The order of the levels of a model metal cluster of 40 electrons with a flat centre

In the continuum in three dimensions, H = −½∇² + V(r) in atomic units, with V(r) = −0.22/(1 + e^((r − 14)/0.8)). The parameters are round model values. A level's label starts with its number of radial nodes plus one. In what order do the bound levels come, as 40 spin-½ particles fill them, and how short a proof does each step have?

Bounds are rounded outwards (lower ones down, upper ones up), and each staircase's heights away from the curve that it bounds, sometimes with an extra margin. Gaps between levels come from the printed numbers.

At a fixed energy ε, the reduced radial function obeys w″ = Qw, with Q = ℓ(ℓ + 1)/r² + 2(V − ε). By Sturm's theorem its zeros count the sector's levels below ε, and raising Q can only remove zeros. So a staircase above Q can prove that one level is below ε, and a staircase below Q that the next is above. The table lists consecutive levels from a validated integration, with the running number of states. It then gives the gap to the next level, between the middles of their intervals and relative to the lower one's binding energy, a separating ε, and the fewest steps found for the two staircases, with at most 60 each and round radii.

level | E between | states | gap | ε | steps
1s | −0.1969 and −0.1968 | 2 | 12% | −0.19 | 3 + 2
1p | −0.1735 and −0.1734 | 8 | 17% | −0.16 | 8 + 5
1d | −0.1445 and −0.1444 | 18 | 8.4% | −0.136 | 15 + 10
2s | −0.1323 and −0.1322 | 20 | 16% | −0.126 | 8 + 6
1f | −0.1107 and −0.1106 | 34 | 17% | −0.101 | 16 + 18
2p | −0.09139 and −0.09138 | 40 | 21% | −0.082 | 23 + 13
1g | −0.07242 and −0.07241 | 58 | 34% | −0.06 | 13 + 17
2d | −0.04792 and −0.04791 | 68 | 17% | – | none found
3s | −0.03997 and −0.03996 | 70 | – | – | –
In this model the 40 particles close the 2p shell, at least 0.0189 below 1g.

Two of these pairs of staircases are written out below. On a step of height ±k², let a be k times its length. Then y = w′/w becomes k(y + k tanh a)/(k + y tanh a) for +k², and k(y − k tan a)/(k + y tan a) for −k². w starts at zero, and the last step adds a zero if it's entered with y < −k. A wall is an infinitely high step, which starts w at zero or ends the count. Each row gives the radius where a step ends, its height (proved in interval arithmetic), a, the new y and the zeros so far. The proof itself uses unrounded a and y.

For 1d < −0.136, Q = 6/r² + 0.272 − 0.44/(1 + e^(1.25r − 17.5)), and a staircase above Q must give at least one zero:
r | height | a | y | zeros
2.6 | wall | – | ∞ | 0
4.1 | 0.72 | 1.273 | 0.9930 | 0
5.3 | 0.189 | 0.5217 | 0.5736 | 0
6.3 | 0.046 | 0.2145 | 0.3955 | 0
7.2 | −0.016 | 0.1138 | 0.2807 | 0
8.1 | −0.052 | 0.2052 | 0.1856 | 0
9 | −0.076 | 0.2481 | 0.09893 | 0
9.9 | −0.093 | 0.2745 | 0.01197 | 0
11.5 | −0.104 | 0.5160 | −0.1674 | 0
12 | −0.092 | 0.1517 | −0.2335 | 0
12.5 | −0.071 | 0.1332 | −0.3050 | 0
13 | −0.034 | 0.09220 | −0.3802 | 0
13.5 | 0.019 | 0.06892 | −0.4576 | 0
14.5 | 0.148 | 0.3847 | −0.5614 | 0
∞ | 0.288 | – | k ≈ 0.5367 | 1

For 2s > −0.136, Q = 0.272 − 0.44/(1 + e^(1.25r − 17.5)), and a staircase below Q must give at most one zero:
r | height | a | y | zeros
11 | −0.169 | 4.522 | 0.07920 | 1
12 | −0.158 | 0.3975 | −0.08091 | 1
12.5 | −0.135 | 0.1837 | −0.1555 | 1
13 | −0.11 | 0.1658 | −0.2290 | 1
13.5 | −0.071 | 0.1332 | −0.2992 | 1
14 | −0.015 | 0.06124 | −0.3608 | 1
14.5 | 0.051 | 0.1129 | −0.4088 | 1
15 | 0.118 | 0.1718 | −0.4393 | 1
16 | 0.173 | 0.4159 | −0.4716 | 1
∞ | 0.238 | – | k ≈ 0.4879 | 1

For 2p < −0.082, Q = 2/r² + 0.164 − 0.44/(1 + e^(1.25r − 17.5)), and a staircase above Q must give at least two zeros:
r | height | a | y | zeros
0.68 | wall | – | ∞ | 0
1.25 | 4.05 | 1.147 | 2.464 | 0
1.75 | 1.005 | 0.5012 | 1.369 | 0
2.2 | 0.378 | 0.2767 | 0.9590 | 0
2.65 | 0.138 | 0.1672 | 0.7149 | 0
3.1 | 0.009 | 0.04269 | 0.5440 | 0
3.6 | −0.067 | 0.1294 | 0.4007 | 0
4.1 | −0.121 | 0.1739 | 0.2824 | 0
4.6 | −0.157 | 0.1981 | 0.1775 | 0
5.1 | −0.181 | 0.2127 | 0.07853 | 0
5.7 | −0.199 | 0.2677 | −0.04179 | 0
6.4 | −0.214 | 0.3238 | −0.2032 | 0
7.8 | −0.227 | 0.6670 | −0.8709 | 0
11.5 | −0.242 | 1.820 | 0.1334 | 1
12 | −0.228 | 0.2387 | 0.01610 | 1
12.5 | −0.204 | 0.2258 | −0.08696 | 1
13 | −0.166 | 0.2037 | −0.1790 | 1
13.5 | −0.111 | 0.1666 | −0.2584 | 1
14 | −0.045 | 0.1061 | −0.3228 | 1
14.5 | 0.021 | 0.07246 | −0.3723 | 1
15 | 0.075 | 0.1369 | −0.4111 | 1
26.5 | 0.169 | 4.728 | −3.497 | 1
∞ | 0.167 | – | k ≈ 0.4087 | 2

For 1g > −0.082, Q = 20/r² + 0.164 − 0.44/(1 + e^(1.25r − 17.5)), and a staircase below Q must give no zeros:
r | height | a | y | zeros
6 | 0.279 | 3.169 | 0.5301 | 0
7.2 | 0.109 | 0.3962 | 0.4078 | 0
8.1 | 0.029 | 0.1533 | 0.3179 | 0
8.9 | −0.023 | 0.1213 | 0.2385 | 0
9.7 | −0.062 | 0.1992 | 0.1577 | 0
10.5 | −0.09 | 0.2400 | 0.07469 | 0
13 | −0.107 | 0.8178 | −0.2206 | 0
13.5 | −0.06 | 0.1225 | −0.2820 | 0
14 | −0.013 | 0.05701 | −0.3359 | 0
14.5 | 0.046 | 0.1072 | −0.3759 | 0
15.5 | 0.105 | 0.3240 | −0.4309 | 0
26 | 0.188 | 4.553 | 0.4034 | 0
∞ | 0.163 | – | k ≈ 0.4037 | 0